Weighted clusters for the spin-1/2 Heisenberg model in a field on the square-kagome lattice with centred triangles, J = (1, 1, 1, 1), h = 1.2

Spins 1/2 sit on the infinite square-kagome lattice with centred triangles. Its 2D cell has ten sites (A1, A2, B1 to B4, C1 to C4), and B3(0,−1) is B3 shifted by (0,−1) cells. Each cell's 24 bonds form four symmetry classes:
class 1, J₁ = 1: A1–B1, A1–B2, A1–B3(0,−1), A1–B4(0,−1), A2–B1(1,0), A2–B2, A2–B3, A2–B4(1,0) (making a connected net)
class 2, J₂ = 1: B1–B2, B1–B4, B2–B3, B3–B4 (making squares)
class 3, J₃ = 1: A1–C1, A1–C2(0,−1), A2–C3(1,0), A2–C4 (spokes, making three-site paths)
class 4, J₄ = 1: B1–C1, B1–C3, B2–C1, B2–C4, B3–C2, B3–C4, B4–C2, B4–C3 (spokes, making octagons)
H = Σ J Sᵢ·Sⱼ − h Σ Sᶻᵢ counts each bond once, with h = 1.2 and ħ = 1. Bound the ground-state energy per site, e.

Bounds are rounded outwards (lower ones down, upper ones up), and the levels in the term-by-term sum down. Gaps and percentages come from the printed numbers.

Let c₁, c₂, c₃, c₄ be the means of ⟨S·S⟩ over each class and m(A), m(B), m(C) those of ⟨Sᶻ⟩ over each letter's sites. Then e = 0.8 c₁ + 0.4 c₂ + 0.4 c₃ + 0.8 c₄ − 0.24 m(A) − 0.48 m(B) − 0.48 m(C). Let each bond take the field 0.2 |J| from an A site, 0.2 |J| from a B site and 0.4 |J| from a C site. One bond splits by its total Sᶻ, with levels −0.75, 0.25, 0.05, 0.45 in classes 1 and 2; −0.25 ± √0.26, −0.05, 0.55 in classes 3 and 4. Term by term, e ≥ −(6/5) × 0.75 − (6/5) × 0.76 = −1.8120.

Any state bounds e from above. These repeat a unit along the given cell vectors, perhaps with commuting or disjoint gates on top, so that interval arithmetic can evaluate them on the infinite lattice.
optimized unit | repeated by | e ≤
ten unentangled spins | (1,0) (0,1) | −0.392 + 10⁻⁶
ten spins with 24 commuting gates exp(−iθSᶻSᶻ), one a bond, in local axes | (1,0) (0,1) | −0.5041
two 10-site clusters | (1,0) (0,2) | −0.5182
one 11-site and one 9-site cluster joined by four 4-site gates | (1,1) (1,−1) | −0.5378

For Anderson's cluster bound, spread one cell's total couplings, 8 for c₁, 4 for c₂, 4 for c₃, 8 for c₄, −2.4 for m(A), −4.8 for m(B) and −4.8 for m(C), over the matching terms in a cluster, to make an operator W. Averaged over its symmetry copies, ⟨W⟩ = 10e in the ground state, so e ≥ λ/10 for its lowest eigenvalue λ. The weights can be tuned, and other terms added with weights that cancel over equivalent places, since neither changes that average. These are six of 50 clusters tried with tuned weights, each the best trade-off of bound and simplicity in its size range, except V, picked as a weaker contrast:
I, a triangle with three of its seven neighbours: A1, B1, C1, B2, B4, A2(−1,0)
II, a triangle with five of its seven neighbours: A1, B1, C1, B2, C3, B4, A2(−1,0), B3(0,−1)
III, A1 with its six neighbours and three further sites: A1, C1, B1, B2, C2(0,−1), B3(0,−1), B4(0,−1), C3(0,−1), B1(0,−1), A2(−1,−1)
IV, C1 with its three neighbours and eight further sites: C1, A1, B1, B2, B3, B4, C3, C4, A2, A2(−1,0), B3(0,−1), B4(0,−1)
V, a class-2 square with its eight neighbours: B1, B2, B3, B4, C1, C2, C3, C4, A1, A2, A1(0,1), A2(−1,0)
VI, C1 with its three neighbours and ten further sites: C1, A1, C2(0,−1), B1, B2, B3, B4, A1(0,1), C3, C4, A2, A2(−1,0), B3(0,−1), B4(0,−1)

The table has certified lower bounds on e, with the number of free weights in brackets. The gap is from a row's best bound to the best trial state's energy, relative to that energy's magnitude, 0.5378.
cluster | sites | bonds by class | equal weights | tuned weights | added pair terms | added three-site terms | gap | seconds
I | 6 | 4+2+1+2 | −0.7220 | −0.6080 (8) | −0.6054 (20) | −0.5994 (44) | 11% | 0.4
II | 8 | 5+2+2+4 | −0.7200 | −0.5912 (14) | −0.5903 (38) | −0.5888 (113) | 9.5% | 2
III | 10 | 6+3+3+6 | −0.6373 | −0.5749 (21) | −0.5740 (65) | −0.5694 (230) | 5.9% | 25
IV | 12 | 8+5+3+6 | −0.6641 | −0.5737 (13) | −0.5731 (41) | −0.5701 (171) | 6.0% | 47
V | 12 | 8+4+4+8 | −0.5821 | none free | none free | none free | 8.2% | 0.8
VI | 14 | 10+5+4+8 | −0.6108 | −0.5653 (18) | −0.5638 (64) | not run | 4.8% | 34
On VI, tuned weights close 62% of the gap from −0.6108 and added pair terms 2.1%. The 10 sites of III beat the 12 of V by 0.0127.

Number the sites of V from 1 to 12. Equal weights put 1 for c₁ on 1–9, 1–12, 2–9, 2–10, 3–10, 3–11, 4–11, 4–12; 1 for c₂ on 1–2, 1–4, 2–3, 3–4; 1 for c₃ on 5–9, 6–11, 7–12, 8–10; 1 for c₄ on 1–5, 1–7, 2–5, 2–8, 3–6, 3–8, 4–6, 4–7; −0.6 for m(A) on 9, 10, 11, 12; −1.2 for m(B) on 1, 2, 3, 4; −1.2 for m(C) on 5, 6, 7, 8. For total Sᶻ = 0, 1, 2, 3, 4, W's lowest levels are −5.4007, −5.7405, −5.8202, −5.4029, −4.8510, and no other sector goes below the least of them. Interval Cholesky factorization proves W ≥ −5.8202, so e ≥ −0.5821.

The best lower bound is the table's entry for VI with added pair terms, whose certificate isn't printed. So −0.5638 ≤ e ≤ −0.5378, which is 0.1458 to 0.1718 below the unentangled state's −0.392. Diagonalizing 10 sites with periods (1,0) (0,1) gives an uncertified −0.5609.
uncertified mean | optimum of cluster VI | best trial state | difference × coefficient in e
c₁ | −0.2289 | −0.1059 | 0.0984
c₂ | −0.1565 | −0.3188 | −0.0649
c₃ | −0.0432 | −0.2643 | −0.0884
c₄ | −0.1449 | −0.0498 | 0.0761
m(A) | 0.0444 | −0.0798 | 0.0298
m(B) | −0.0283 | 0.0239 | −0.0251
m(C) | 0.3912 | 0.3910 | 0.0001
The last column adds up to 0.0260, which is cluster VI's gap.

Retuning cluster IV, without added terms, at other values of h gives these bounds, beside some of its uncertified means:
h | e ≥ | m(A) | m(B) | m(C)
0.45 | −0.5073 | −0.15 | 0.001 | 0.16
0.7 | −0.5195 | −0.16 | 0.01 | 0.25
0.95 | −0.5428 | −0.13 | 0.02 | 0.31
1.45 | −0.6148 | −0.06 | 0.07 | 0.41
1.7 | −0.6650 | −0.06 | 0.15 | 0.45
2.2 | −0.8014 | 0.11 | 0.19 | 0.49
Used as a trial state at another h, the original ground state has energy e + (−0.2 m(A) − 0.4 m(B) − 0.4 m(C))(h − 1.2), which can't be below that row's bound. Since e ≤ −0.5378, h = 1.7 gives 0.2 m(A) + 0.4 m(B) + 0.4 m(C) ≤ (−0.6650 + 0.5378)/(−0.5) ≤ 0.255 and h = 0.45 gives 0.2 m(A) + 0.4 m(B) + 0.4 m(C) ≥ (−0.5073 + 0.5378)/0.75 ≥ 0.040.